Finite-size gap criteria for a 4-state chain with a matrix-product ground state

On an infinite chain with the states |0⟩, |1⟩, |2⟩, |3⟩, Ω has amplitudes ⋯A(s₁)A(s₂)⋯, where
A(0) = [[2,−1], [2,−1]]
A(1) = [[3,0], [1,2]]
A(2) = [[0,2], [−1,1]]
A(3) = [[1,0], [1,2]]
In H = Σhᵢ, each h projects 2 adjacent sites on the kernel of their density matrix in Ω. Bound the bulk gap Δ.

All bounds are rounded outwards (lower ones down, upper ones up). The percentage width comes from the printed bounds, as does the factor after “at least”, which is rounded down.

The entries of A(s₁)A(s₂) give the 2-site states that occur in Ω:
(1,1): 2|00⟩ + 5|01⟩ + |02⟩ + |03⟩ + 6|10⟩ + 9|11⟩ + 3|13⟩ + 4|20⟩ + 2|21⟩ − 2|22⟩ + 2|23⟩ + 2|30⟩ + 3|31⟩ + |33⟩
(1,2): −|00⟩ − 2|01⟩ + 3|02⟩ − 2|03⟩ − 3|10⟩ + 6|12⟩ − 2|20⟩ + 4|21⟩ + 2|22⟩ + 4|23⟩ − |30⟩ + 2|32⟩
(2,1): 2|00⟩ + 5|01⟩ + |02⟩ + |03⟩ + 6|10⟩ + 5|11⟩ − 2|12⟩ + 3|13⟩ − 2|21⟩ − |22⟩ + 6|30⟩ + 5|31⟩ − 2|32⟩ + 3|33⟩
(2,2): −|00⟩ − 2|01⟩ + 3|02⟩ − 2|03⟩ − 3|10⟩ + 4|11⟩ + 4|12⟩ + 4|13⟩ + 2|21⟩ − |22⟩ + 2|23⟩ − 3|30⟩ + 4|31⟩ + 4|32⟩ + 4|33⟩
They span 4 of 16 dimensions. Products of length 1 span all 2×2 matrices and 2 sites have exactly 4 zero-energy states. So on any longer stretch those differ only by their end indices, and Ω is the infinite chain's only one. The range of h is the orthogonal complement, spanned by these vectors:
|10⟩ − |20⟩ − |30⟩
|13⟩ − |21⟩ + |23⟩ − |31⟩
|00⟩ + |01⟩ + |03⟩ − |10⟩ + |12⟩ − |23⟩
|00⟩ − |01⟩ − |03⟩ + |10⟩ − |31⟩ + |33⟩
|02⟩ + |03⟩ − |21⟩ + |23⟩ − |30⟩ − |32⟩
|00⟩ − |01⟩ + |03⟩ + |21⟩ − |23⟩ + |30⟩ + |32⟩
|00⟩ − |02⟩ − |03⟩ + |12⟩ − |23⟩ + |31⟩ − |33⟩
|02⟩ + |03⟩ − |10⟩ + |11⟩ − |12⟩ − |20⟩ − |33⟩
|00⟩ + |01⟩ − |03⟩ − |10⟩ − |12⟩ + |23⟩ − |31⟩ + |33⟩
|00⟩ + |02⟩ − |20⟩ − 2|22⟩ − |31⟩
|02⟩ − |12⟩ + |30⟩ − |31⟩ + 2|32⟩
|01⟩ + |02⟩ − |11⟩ + |13⟩ + |21⟩ − |23⟩ − |30⟩ + |31⟩ − |32⟩ − |33⟩

H² is H plus anticommutators, and only those of overlapping terms can be negative. Projectors obey {h₁,h₂} ≥ −c(h₁ + h₂), where c² is the largest eigenvalue x < 1 of h₁h₂. Its distinct blocks with such an x above 0:
On the 64 states connected to |000⟩ h₁ and h₂ have ranks 48 and 48; x = 0.3104
So c ≤ 0.558: H² ≥ (1 − 2c)H has coefficient −0.116 and fails.

Finite-size criteria. Let εₘ be the least nonzero level of m consecutive terms. Here ε₄ ≥ 0.2216, so for weights wⱼ the translates of (Σwⱼhⱼ)² sum to at least ε₄(Σwⱼ)²H/4, by Cauchy–Schwarz. That sum counts the products of terms n apart with weight qₙ = Σwⱼwⱼ₊ₙ. Compared with q₁H², it lacks only products of commuting terms, which are ≥ 0, and h² = h bounds its excess.
Knabe's flat weights: w = (1, 1, 1, 1), q = (4, 3, 2, 1), so 3H² + H ≥ (4²/4)·0.2216H, which is empty unless ε₄ > 1/4.
Gosset and Mozgunov's j(m + 1 − j): w = (2, 3, 3, 2), q = (26, 21, 12, 4), so 21H² + 5H ≥ (10²/4)·0.2216H, and Δ ≥ 9/350.

The transfer map E(X) = ΣA(s)XA(s)ᵀ is [[14,−2,−2,5], [8,6,−4,3], [8,−4,6,3], [7,1,1,10]] on X₁₁,X₁₂,X₂₁,X₂₂. From (x − 10)(x − 17)(x² − 9x + 26) = 0 its top eigenvalue is λ = 17, with left eigenvector L = [[11,−1], [−1,7]] and right R = [[9,7], [7,11]]. The next in modulus is 10, so the correlation length is 1.88.

One site has density matrix [[152,216,6,106], [216,660,226,386], [6,226,255,70], [106,386,70,310]]/1377. A single mode Σₓe^(ikx)(Oₓ − ⟨O⟩)Ω is orthogonal to Ω, so Δ is at most its energy f/S, where f and S are the Fourier sums over all x of ⟨O₀†HOₓ⟩ and of the connected Cₓ = ⟨O₀†Oₓ⟩. Cₓ and S come from unrounded values. The 9 best distinct bounds from the |s⟩⟨t|, with k the best multiple of π/2 or π/3 for each O:
O | ⟨O⟩ | C₀, C₁, C₂ | f | k | S | Δ ≤
|0⟩⟨1| | 8/51 | 0.455, 200/7803, 0.00956 | 0.6088 − 0.1494 cos k | 0 | 0.5429 | 0.847
|0⟩⟨2| | 2/459 | 0.185, 0.00852, 0.00621 | 0.248 − 0.0663 cos k | 0 | 0.229 | 0.794
|1⟩⟨0| | 8/51 | 0.0858, 200/7803, 0.00956 | 0.105 + 0.0139 cos k | 0 | 0.174 | 0.684
|1⟩⟨2| | 0.164 | 0.158, 0.0568, 0.0361 | 0.170 + 0.00425 cos k | 0 | 0.443 | 0.394
|2⟩⟨0| | 2/459 | 0.110, 0.00852, 0.00621 | 0.1479 − 0.02072 cos k | 0 | 0.1543 | 0.825
|2⟩⟨1| | 0.164 | 0.452, 0.0568, 0.0361 | 0.5475 − 0.09513 cos k | 0 | 0.7370 | 0.614
|2⟩⟨3| | 70/1377 | 0.223, 0.0297, 0.0171 | 0.2806 − 0.03759 cos k | 0 | 0.3612 | 0.673
|3⟩⟨2| | 70/1377 | 0.183, 0.0297, 0.0171 | 0.2163 − 0.03569 cos k | 0 | 0.3213 | 0.563
|3⟩⟨3| | 0.225 | 0.174, 0.0126, 0.00136 | 0.2340 − 0.03859 cos k | 0 | 0.2005 | 0.975
Optimizing a plane wave of one tensor B that replaces the A's on 1, 2, 3, 4 sites (12, 48, 192, 768 parameters, 3 s) gives Δ ≤ 0.0937, 0.0921, 0.0919, 0.0919 at k = 0.

The lower bounds from each length follow, except Knabe's, which is never positive. A semidefinite program also finds a γ for which H² − γH splits into positive m-term pieces and positive distant products, so Δ ≥ γ.
m | largest matrix | εₘ ≥ | Gosset–Mozgunov | unknowns in the program | γ | seconds
2 | 64 | 0.4428 | none | 78 | 0.0433 | 0.05
3 | 256 | 0.2923 | none | 1830 | 0.0837 | 4
4 | 1024 | 0.2216 | 9/350 | – | not run | 1

So 0.0837 ≤ Δ ≤ 0.0919, a width of 8.9% of the upper bound. The level ε₄ exceeds Δ by a factor of at least 2.4.

Multiplying A(1) by t and rebuilding h gives these brackets, from γ on 3 terms and B on 3 sites:
t | correlation length | Δ
1/3 | 1.30 | 0.192 to 0.195
1/2 | 1.42 | 0.165 to 0.168
1 | 1.88 | 0.0837 to 0.0919
2 | 2.35 | 0.0145 to 0.0352
3 | 2.44 | 0 to 0.0205